Density-matrix bounds for H₂CNNO as the C–N1 bond stretches, (8e, 8o)

The model geometry is Cs, with these bond lengths in Å: C–N1 1.26; N1–N2 1.20; N2–O 1.21; each C–H 1.08. Angles: N2–N1–C 154°, O–N2–N1 134°, H1–C–N1 120°. Dihedrals: N2–N1–C–H1 −93°, O–N2–N1–C 180°. From there C–N1 is set to r = 1.1, 1.26, 1.5, 1.8, 2.1, 2.5 and 3.1 Å, the pieces moving rigidly. At each point H is the Coulomb Hamiltonian of 8 electrons in the 8 natural orbitals of a ¹A′ CASSCF/cc-pVDZ solution, with 11 inner orbitals (9 a′, 2 a″) kept full. This finite model is defined by its integrals in double precision, and its lower bounds say nothing about the continuum.

Orbitals at 1.26 Å (Cs labels; main atomic weights):
1 (a′): σ(C–N1); C 2s 38%, N1 2p 29%, N1 2s 14%
2 (a″): σ(C–H); C 2p 55%, H 1s 43%
3 (a′): σ(C–N, C–H); C 2p 41%, H 1s 31%
4 (a′): π(C–N1); C 2p 47%, N1 2p 45%
5 (a′): π*(C–N1); C 2p 52%, N1 2p 38%
6 (a′): σ*(C–N, C–H); C 2s 46%, H 1s 45%
7 (a″): σ*(C–H); H 1s 52%, C 2p 37%
8 (a′): σ*(C–N1); C 2p 47%, N1 2s 23%

E(r) is H's lowest singlet eigenvalue, in millihartree (mEh) from −222.622 hartree. The correlation energy will mean its depth below the restricted Hartree–Fock solution of H that is reached from Φ, the closed-shell determinant of these orbitals with most weight in that state. How do the lower bounds hold up along this path, and do MP2 or coupled cluster fall below them?

Energy bounds are rounded outwards (lower ones down, upper ones up), and MP2, CCSD and CCSD(T) energies towards E. The bounds' gaps, and the percentages that follow, come from the printed numbers.

⟨H⟩ is linear in the one- and two-electron density matrices (the moments), so its minimum under conditions that every state obeys is a lower bound, here certified in interval arithmetic. The minimizing moments are called the optimum. With annihilators a, occupations n = a†a and their total N, ⟨B†B⟩ ≥ 0 for any linear combination B of monomials aa (D), a†a† (Q) or a†a (G). For aaa (T1) or a†aa (T2), the three-electron terms cancel in ⟨B†B + BB†⟩ ≥ 0. The moments are spin-invariant, and obey the sum rules ⟨X(N − 8)⟩ = ⟨XS_z⟩ = 0 for X = 1 or a†a.

Full CI gives the trial state Ψ (¹A′), which is numerically exact, so the gaps below are the lower bounds' own slack.
r | natural occupations | weight of Φ | correlation energy | E ≤
1.1 Å | 1.99 1.98 1.98 1.95 0.05 0.02 0.02 0.01 | 0.95 | 89.1 | −43.468
1.26 Å | 1.99 1.98 1.98 1.92 0.08 0.02 0.02 0.02 | 0.93 | 104 | −104.123
1.5 Å | 1.98 1.98 1.97 1.84 0.16 0.03 0.02 0.02 | 0.89 | 129 | −67.549
1.8 Å | 1.98 1.98 1.94 1.67 0.32 0.06 0.02 0.02 | 0.80 | 151 | 17.254
2.1 Å | 1.98 1.98 1.64 1.18 0.81 0.36 0.02 0.02 | 0.46 | 221 | 65.289
2.5 Å | 1.98 1.98 1.27 1.05 0.95 0.73 0.02 0.02 | 0.28 | 187 | 58.801
3.1 Å | 1.98 1.98 1.09 1.02 0.98 0.91 0.02 0.02 | 0.21 | 170 | 52.461

Lower bounds, with each gap as a share of the correlation energy:
r | DQ | DQG | DQG+T1 | DQG+T1+T2
1.1 Å | −379 (377%) | −55.21 (13%) | −46.14 (3.0%) | −43.663 (0.22%)
1.26 Å | −496 (377%) | −118.24 (14%) | −107.60 (3.3%) | −104.421 (0.29%)
1.5 Å | −533 (361%) | −85.39 (14%) | −72.64 (3.9%) | −68.075 (0.41%)
1.8 Å | −562 (384%) | −5.1 (15%) | 10.31 (4.6%) | 16.449 (0.53%)
2.1 Å | −727 (359%) | 41.9 (11%) | 58.97 (2.9%) | 64.416 (0.40%)
2.5 Å | −798 (458%) | 40.18 (10%) | 53.83 (2.7%) | 58.313 (0.26%)
3.1 Å | −848 (530%) | 36.26 (9.5%) | 48.23 (2.5%) | 52.164 (0.17%)
mean seconds | 0.1 | 0.2 | 0.5 | 4.0

Next is the DQG optimum, uncertified. An eigenvalue is the least value of a condition's mean square over B with coefficients of norm 1 (– if above −10⁻⁵). At 3.1 Å another singlet is so close that the optimum may resemble a mixture of states.
r | DQG gap | largest difference from Ψ's occupations | T1 eigenvalue | T2 eigenvalue | gap closed by T1
1.1 Å | 11.742 | 0.0061 | −0.0050 | −0.0080 | 77%
1.26 Å | 14.117 | 0.0092 | −0.0073 | −0.011 | 75%
1.5 Å | 17.841 | 0.015 | −0.0096 | −0.014 | 71%
1.8 Å | 22.354 | 0.017 | −0.015 | −0.021 | 69%
2.1 Å | 23.389 | 0.032 | −0.042 | −0.064 | 73%
2.5 Å | 18.621 | 0.062 | −0.070 | −0.11 | 73%
3.1 Å | 16.201 | 0.045 | −0.074 | −0.12 | 74%

At 1.26 Å, Ψ has the leading weights |22220000⟩ 0.935, |22202000⟩ 0.031, |22111001⟩ 0.0046 (digits are occupations of that point's natural orbitals, in order). The DQG optimum violates T1, for example on orbitals 1 [σ(C–N1)], 2 [σ(C–H)], 4 [π(C–N1)], 5 [π*(C–N1)] and 7 [σ*(C–H)]. Take B₁ = a₇↑a₂↑a₁↑ and B₂ = a₅↑a₄↑a₁↑ (braces are anticommutators).
rounded mean of | Ψ | DQG
{B₁†, B₁} = n₁↑n₂↑n₇↑ + (1−n₁↑)(1−n₂↑)(1−n₇↑) = 1 − n₁↑ − n₂↑ − n₇↑ + n₁↑n₂↑ + n₁↑n₇↑ + n₂↑n₇↑ | 0.0014 | 0.0003
{B₂†, B₂} = n₁↑n₄↑n₅↑ + (1−n₁↑)(1−n₄↑)(1−n₅↑) | 0.0008 | −0.0003
{B₁†, B₂} = [n₁↑ + (1−n₁↑)]a†₂↑a†₇↑a₅↑a₄↑ = a†₂↑a†₇↑a₅↑a₄↑ | −0.0001 | 0.0015
The last column's −0.0003 for B₂ is already impossible, and the cross term makes it worse. For B = B₁ − B₂, ⟨B†B + BB†⟩ = 0.0003 − 0.0003 − 2×0.0015 = −0.0030, against 0.0024 in Ψ. Alone, this 2×2 block gives E ≥ −118.05, closing 1.3% of the gap.

That optimum also violates T2, for example on orbitals 1 [σ(C–N1)], 2 [σ(C–H)], 4 [π(C–N1)], 6 [σ*(C–N, C–H)] and 7 [σ*(C–H)]. Take B₁ = a†₄↓a₆↑a₂↑ and B₂ = a†₄↓a₇↑a₁↑.
rounded mean of | Ψ | DQG
{B₁†, B₁} = n₂↑(1−n₄↓)n₆↑ + (1−n₂↑)n₄↓(1−n₆↑) = n₄↓ − n₂↑n₄↓ + n₂↑n₆↑ − n₄↓n₆↑ | 0.0078 | 0.0081
{B₂†, B₂} = n₁↑(1−n₄↓)n₇↑ + (1−n₁↑)n₄↓(1−n₇↑) | 0.0044 | 0.0002
{B₁†, B₂} = [(1−n₄↓) + n₄↓]a†₂↑a†₆↑a₇↑a₁↑ = a†₂↑a†₆↑a₇↑a₁↑ | 0.0039 | 0.0037
In the last column the cross term's size exceeds the Cauchy–Schwarz limit √(0.0081×0.0002) = 0.0013. For B = B₁ − 2B₂, ⟨B†B + BB†⟩ = 0.0081 + 4×0.0002 − 4×0.0037 = −0.0059, against 0.0098 in Ψ. Alone, this 2×2 block gives E ≥ −118.22, closing 0.1% of the gap.

At 2.1 Å, where the DQG gap is largest in mEh, Ψ has the leading weights |22220000⟩ 0.462, |22202000⟩ 0.296, |22111100⟩ 0.078. The DQG optimum violates T1, for example on orbitals 3, 4 [mixed], 5 [π*(C–N1, N2–O)] and 6 [σ*(C–N1)]. Take B₁ = a₆↑a₄↓a₄↑ and B₂ = a₅↑a₄↑a₃↓.
rounded mean of | Ψ | DQG
{B₁†, B₁} = n₄↑n₄↓n₆↑ + (1−n₄↑)(1−n₄↓)(1−n₆↑) = 1 − n₄↑ − n₄↓ − n₆↑ + n₄↑n₄↓ + n₄↑n₆↑ + n₄↓n₆↑ | 0.377 | 0.394
{B₂†, B₂} = n₃↓n₄↑n₅↑ + (1−n₃↓)(1−n₄↑)(1−n₅↑) | 0.058 | 0.019
{B₁†, B₂} = −[n₄↑ + (1−n₄↑)]a†₄↓a†₆↑a₅↑a₃↓ = −a†₄↓a†₆↑a₅↑a₃↓ | −0.132 | −0.116
In the last column the cross term's size exceeds the Cauchy–Schwarz limit √(0.394×0.019) = 0.087. For B = B₁ + 3B₂, ⟨B†B + BB†⟩ = 0.394 + 9×0.019 − 6×0.116 = −0.131, against 0.107 in Ψ. Alone, this 2×2 block gives E ≥ 42.3, closing 1.7% of the gap.

That optimum also violates T2, for example on orbitals 3, 4 [mixed], 5 [π*(C–N1, N2–O)] and 6 [σ*(C–N1)]. Take B₁ = a†₃↓a₄↓a₄↑ and B₂ = a†₆↑a₅↑a₄↑.
rounded mean of | Ψ | DQG
{B₁†, B₁} = (1−n₃↓)n₄↑n₄↓ + n₃↓(1−n₄↑)(1−n₄↓) = n₃↓ − n₃↓n₄↑ − n₃↓n₄↓ + n₄↑n₄↓ | 0.379 | 0.394
{B₂†, B₂} = n₄↑n₅↑(1−n₆↑) + (1−n₄↑)(1−n₅↑)n₆↑ | 0.059 | 0.018
{B₁†, B₂} = [n₄↑ + (1−n₄↑)]a†₄↓a†₆↑a₅↑a₃↓ = a†₄↓a†₆↑a₅↑a₃↓ | 0.132 | 0.116
In the last column the cross term's size exceeds the Cauchy–Schwarz limit √(0.394×0.018) = 0.084. For B = B₁ − 3B₂, ⟨B†B + BB†⟩ = 0.394 + 9×0.018 − 6×0.116 = −0.140, against 0.118 in Ψ. Alone, this 2×2 block gives E ≥ 42.3, closing 1.7% of the gap.

At 3.1 Å, Ψ has the leading weights |22111100⟩ 0.238, |22220000⟩ 0.212, |22202000⟩ 0.202. The DQG optimum violates T1, for example on orbitals 3, 4 [mixed], 5 [π*(C–N1, N2–O)] and 6 [mixed]. Take B₁ = a₆↑a₅↓a₅↑ and B₂ = a₅↑a₄↑a₃↓.
rounded mean of | Ψ | DQG
{B₁†, B₁} = n₅↑n₅↓n₆↑ + (1−n₅↑)(1−n₅↓)(1−n₆↑) = 1 − n₅↑ − n₅↓ − n₆↑ + n₅↑n₅↓ + n₅↑n₆↑ + n₅↓n₆↑ | 0.379 | 0.493
{B₂†, B₂} = n₃↓n₄↑n₅↑ + (1−n₃↓)(1−n₄↑)(1−n₅↑) | 0.163 | 0.062
{B₁†, B₂} = [n₅↑ + (1−n₅↑)]a†₅↓a†₆↑a₄↑a₃↓ = a†₅↓a†₆↑a₄↑a₃↓ | 0.247 | 0.204
In the last column the cross term's size exceeds the Cauchy–Schwarz limit √(0.493×0.062) = 0.175. For B = B₁ − 2B₂, ⟨B†B + BB†⟩ = 0.493 + 4×0.062 − 4×0.204 = −0.075, against 0.043 in Ψ. Alone, this 2×2 block, the better of two tried, gives E ≥ 36.31, closing 0.3% of the gap.

MP2, CCSD (iterated from the CISD amplitudes) and CCSD(T) are floating-point values for the same H, on the restricted Hartree–Fock solution that Φ relaxes to. A value below a lower bound is marked with the first rung that shows it. A – means that the method was not run, the reference being too poor, or did not converge. Unmarked values lie above E.
r | HOMO–LUMO gap (hartree) | MP2 | CCSD | CCSD(T)
1.1 Å | 0.87 | −24.4 | −43.06 | −43.302
1.26 Å | 0.69 | −81.7 | −103.45 | −103.82
1.5 Å | 0.50 | −39.1 | −66.11 | −66.80
1.8 Å | 0.36 | 67.0 | 21.8 | 17.59
2.1 Å | 0.28 | 213.5 | 73.7 | 48.4 < DQG+T1
2.5 Å | 0.34 | 179.0 | – | –
3.1 Å | 0.36 | 154.8 | – | –
CCSD(T) is below this H's exact energy at 2.1 Å, by at least 64.416 − 48.4 = 16.016 mEh (7.2% of the correlation energy).

One point's lower bound and another's upper bound enclose E(3.1 Å) − E(1.26 Å), which the trial energies put at 156.584.
conditions | at least | at most | width over that
DQG | 36.26 − (−104.123) = 140.383 | 52.461 − (−118.24) = 170.701 | 19%
DQG+T1 | 48.23 − (−104.123) = 152.353 | 52.461 − (−107.60) = 160.061 | 4.9%
DQG+T1+T2 | 52.164 − (−104.123) = 156.287 | 52.461 − (−104.421) = 156.882 | 0.38%
DQG proves that 1.26 Å is the lowest of these points in this orbital space, whereas DQ cannot rule out 1.1 Å, 1.5 Å, 1.8 Å, 2.1 Å, 2.5 Å or 3.1 Å.